Bounds on the charge gap of 1,4-naphthoquinone in the extended Hubbard model

The molecule is C₁₀H₆O₂, with the SMILES O=C1C=CC(=O)c2ccccc21. Its 12 heavy atoms, numbered in that order, have one π orbital each, and the 13 bonds are 1–2–3–4–5–6, 7–8–9–10–11–12, 2–12, 5–7 and 7–12. The Hamiltonian is H = −t Σ hᵢⱼ + Σ εᵢnᵢ + U Σ nᵢ↑nᵢ↓ + V Σ (nᵢ − 1)(nⱼ − 1), where hᵢⱼ = Σσ (c†ᵢσ cⱼσ + h.c.) hops along a bond. Here t = 1, U = 8 and V = 1.5 on the bonds, so energies are in units of t. The site energy εᵢ is −1 on oxygens 1 and 6, and 0 elsewhere.

E(N) is the lowest energy of this finite lattice model with N π electrons and any spin. We bound Δ = E(13) + E(11) − 2E(12), the model's ionization energy less its electron affinity.

Bounds are rounded outwards (lower ones down, upper ones up). Differences and percentages come from the printed numbers.

The Hückel levels are −2.467, −1.900, −1.777, −1 (three times), −0.133, 0.777, 1, 1.467, 1.669 and 2.364, so 12 free electrons close a shell below a gap of 0.867. The interaction alone is least for occupations such as 111111111110, 111111111111 and 211111111111, with 11, 12 and 13 electrons.

energy | N = 11 | N = 12 | N = 13 | second difference
free electrons | −17.288 | −18.288 | −18.421 | 0.867
least interaction energy | 0 | 0 | 8 | 8
best determinant found (upper bounds) | −6.862 | −5.863 | 0.683 | 5.547
Lanczos vector (upper bounds) | −8.570 | −6.961 | −0.859 | 4.493

The Lanczos vectors have spins 1/2, 0 and 1/2. To prove Δ > 0, lower bounds on E(11) and E(13) must add up to more than 2×(−6.961) = −13.922. For each N we minimize ⟨H⟩ over moments for which ⟨A†B⟩ is a positive semidefinite matrix and ⟨A†(Σnᵢ − N)⟩ = 0, averaging over the symmetry (1↔6, 2↔5, 3↔4, 7↔12, 8↔11, 9↔10), and verify the dual solution in interval arithmetic. For N = 11 and 13 every multiplet has a member with total Sᶻ = ½, so that is fixed too. Rung 0 draws A and B from 1, cᵢσ, nᵢ, nᵢ↑nᵢ↓, cᵢ↑cᵢ↓ and the spins Sᵢ, and each later rung adds a family, all together with adjoints, spin-rotated images and i ↔ j.

rung | added | most moments | seconds | E(11) ≥ | E(12) ≥ | E(13) ≥ | Δ ≥ | Δ ≤
0 | – | 468 | 0.7 | −18.589 | −17.800 | −10.953 | −15.620 | 26.171
1 | nᵢ↓cᵢ↑ on the 12 atoms | 672 | 1.2 | −12.803 | −9.944 | −4.999 | −3.880 | 10.459
2 | c†ᵢσ cⱼσ′ and cᵢσ cⱼσ′ on the 13 bonds | 1974 | 16 | −10.810 | −8.346 | −3.022 | 0.090 | 7.263
3 | Sᶻᵢcⱼ↑ + S⁻ᵢcⱼ↓ on the 13 bonds | 2744 | 33 | −10.343 | −7.707 | −2.547 | 1.032 | 5.985
4 | nᵢcⱼ↑ on the 13 bonds | 4030 | 93 | −9.869 | −7.561 | −2.074 | 1.979 | 5.693

Rung 2 is the first to prove Δ > 0. By the last, 12 electrons are favoured over both 11 and 13 for every chemical potential between −6.961 + 9.869 = 2.908 and −2.074 + 6.961 = 4.887. From rung 3 on, the interaction provably widens the free gap of 0.867. The last brackets on the three energies are 1.299, 0.600 and 1.215 wide, which makes that on Δ 3.714 wide, or 83% of the trial states' |Δ|.

Rung 3 gives these bounds when it is told less about the sector.

rung 3 with | E(11) ≥ | E(12) ≥ | E(13) ≥ | Δ ≥ | Δ ≤
no condition on Sᶻ | −10.378 | −7.707 | −2.593 | 0.951 | 5.985
only ⟨Σnᵢ⟩ = N | −10.378 | −7.707 | −2.593 | 0.951 | 5.985

These are some of the last rung's uncertified moments, with the symmetry-averaged trial states' in brackets.

moment | N = 11 | N = 12 | N = 13
⟨n₁⟩ | 0.986 (0.984) | 1.020 (1.021) | 1.108 (1.167)
⟨n₂⟩ | 0.891 (0.878) | 0.986 (0.983) | 1.084 (1.095)
⟨n₃⟩ | 0.916 (0.932) | 0.998 (0.999) | 1.076 (1.074)
⟨n₇⟩ | 0.879 (0.861) | 0.998 (0.999) | 1.104 (1.094)
⟨n₈⟩ | 0.909 (0.924) | 0.999 (0.999) | 1.069 (1.037)
⟨n₉⟩ | 0.920 (0.923) | 0.999 (1.000) | 1.059 (1.034)
Σ⟨nᵢ↑nᵢ↓⟩ | 0.546 (0.555) | 0.686 (0.648) | 1.569 (1.596)

For other values of V rung 2 gives:

V | E(11) | E(12) | E(13) | Δ ≥ | trial Δ | Δ ≤
0 | [−9.573, −7.814] | [−7.448, −6.176] | [−1.738, −0.049] | 1.041 | 4.489 | 7.033
1 | [−10.352, −8.277] | [−8.009, −6.669] | [−2.545, −0.545] | 0.441 | 4.516 | 7.196
2 | [−11.319, −8.919] | [−8.728, −7.295] | [−3.556, −1.238] | −0.285 | 4.433 | 7.299
4 | [−16.556, −13.513] | [−13.689, −10.654] | [−9.227, −7.218] | −4.475 | 0.577 | 6.647
8 | [−58.901, −58.271] | [−59.480, −59.267] | [−52.678, −52.263] | 6.955 | 8.000 | 8.426